A two-dimensional donor in a disc with a magnetic field and a Robin wall: Temple and Lehmann bounds

In effective atomic units, H = ½(−i∇ + A)² − 1/r acts in the 2D continuum region r < 1, with ∂ψ/∂r = −ψ at r = 1. The vector potential A_φ = 4r describes a uniform field B = 8. States go as e^(imφ). Enclose E, the lowest level with m = 0. Levels are counted within that sector.

Bounds, including intermediate ones, are rounded outwards (lower ones down, upper ones up). Gaps and percentages come from the printed numbers.

If E < ρ ≤ E₂, the second level, then (H − E)(H − ρ) ≥ 0. That gives Temple's E ≥ ⟨H⟩ − variance/(ρ − ⟨H⟩) whenever ⟨H⟩ < ρ. Here ½(m/r + A_φ)² = 8r². A polynomial with one node whose local energy Hψ/ψ is proved to exceed 8.23 shows that E₂ does too. Rounding down, take ρ = 8.2.

Put r = x and write the radial function as f(x). On 0 < x < 1,
  Hf = [−x f″ − f′ − (2 − 16x³)f]/(2x).
The measure is x dx, and f needs f′(1) = −f(1). In two dimensions ⟨H²⟩ diverges without the cusp f′(0) = −2f(0), so that is imposed too. The first three basis functions are
  f₁ = 1 − 2x + x²,  Hf₁ = −x + 8x² − 16x³ + 8x⁴
  f₂ = 4x² − 3x³,  Hf₂ = −8 + (19/2)x + 3x² + 32x⁴ − 24x⁵
  f₃ = 5x³ − 4x⁴,  Hf₃ = −(45/2)x + 27x² + 4x³ + 40x⁵ − 32x⁶
i, j | ⟨fᵢ, fⱼ⟩ | ⟨fᵢ, Hfⱼ⟩ | ⟨Hfᵢ, Hfⱼ⟩
1, 1 | 1/30 | −1/210 | 187/1260
1, 2 | 4/105 | −43/210 | −48691/27720
2, 2 | 61/168 | 937/420 | 141313/6160
1, 3 | 1/42 | −121/630 | −3565/1848
2, 3 | 53/168 | 30067/13860 | 17746789/720720
3, 3 | 101/360 | 6073/2772 | 974689/34320

Alone, f₁ has ⟨H⟩ = −1/7 ≈ −0.1429 and variance 4.432. Subtracting 4.432/8.343 ≈ 0.5312 gives E ≥ −0.675.
The 2×2 secular equation 1879ε² − 15565ε − 9270 = 0 has roots −0.55798 and 8.8417 (rounded up), so E ≤ −0.55798. Lehmann's vector, which maximizes the Temple bound, is near
  f = 11f₁ + f₂ = 11 − 22x + 15x² − 3x³,
  Hf = −8 − (3/2)x + 91x² − 176x³ + 120x⁴ − 24x⁵,
with ⟨H⟩ = −2394/4397 ≈ −0.5445 and variance 0.1343. Subtracting 0.1343/8.745 ≈ 0.0154 gives E ≥ −0.5599.
The 3×3 secular equation ε³ − 33.14606ε² + 191.0516ε + 117.3373 ≈ 0 has roots −0.55903, 8.2436 and 25.462 (rounded up), so E ≤ −0.55903. Lehmann's vector is near
  f = 28f₁ + 4f₂ − f₃ = 28 − 56x + 44x² − 17x³ + 4x⁴,
  Hf = −32 + (65/2)x + 209x² − 452x³ + 352x⁴ − 136x⁵ + 32x⁶,
with ⟨H⟩ ≈ −0.49629 and variance 0.5499. Subtracting 0.5499/8.696 ≈ 0.06324 gives E ≥ −0.5596.

More polynomials close the gap, which is given relative to Δ = E₂ − E ≈ 8.80:
functions | Ritz upper | Temple with Ritz's vector | Lehmann lower | gap/Δ | seconds
1 | −0.14 | −0.68 | −0.68 | 0.061 | 0.002
2 | −0.5579 | −0.5612 | −0.5597 | 2.0e-4 | 0.003
3 | −0.55903 | −0.56000 | −0.55952 | 5.6e-5 | 0.004
4 | −0.55908 | −0.55957 | −0.55942 | 3.9e-5 | 0.005
6 | −0.559122240 | −0.559122366 | −0.559122341 | 1.1e-8 | 0.009

At ρ = 8.2, raising the lower bound from −0.55952 to −0.559122341 closes 81% of the 3-function gap.

Local-energy bounds on the same level as the outer wall moves:
outer wall's r | lower | upper
0.7 | −1.2745 | −1.2744
0.9 | −0.7040 | −0.7039
1 | −0.5592 | −0.5591
1.3 | −0.4268 | −0.4267
Enlarging the cavity from 0.7 to 0.9 raises the level, which couldn't happen with ψ = 0 on that wall.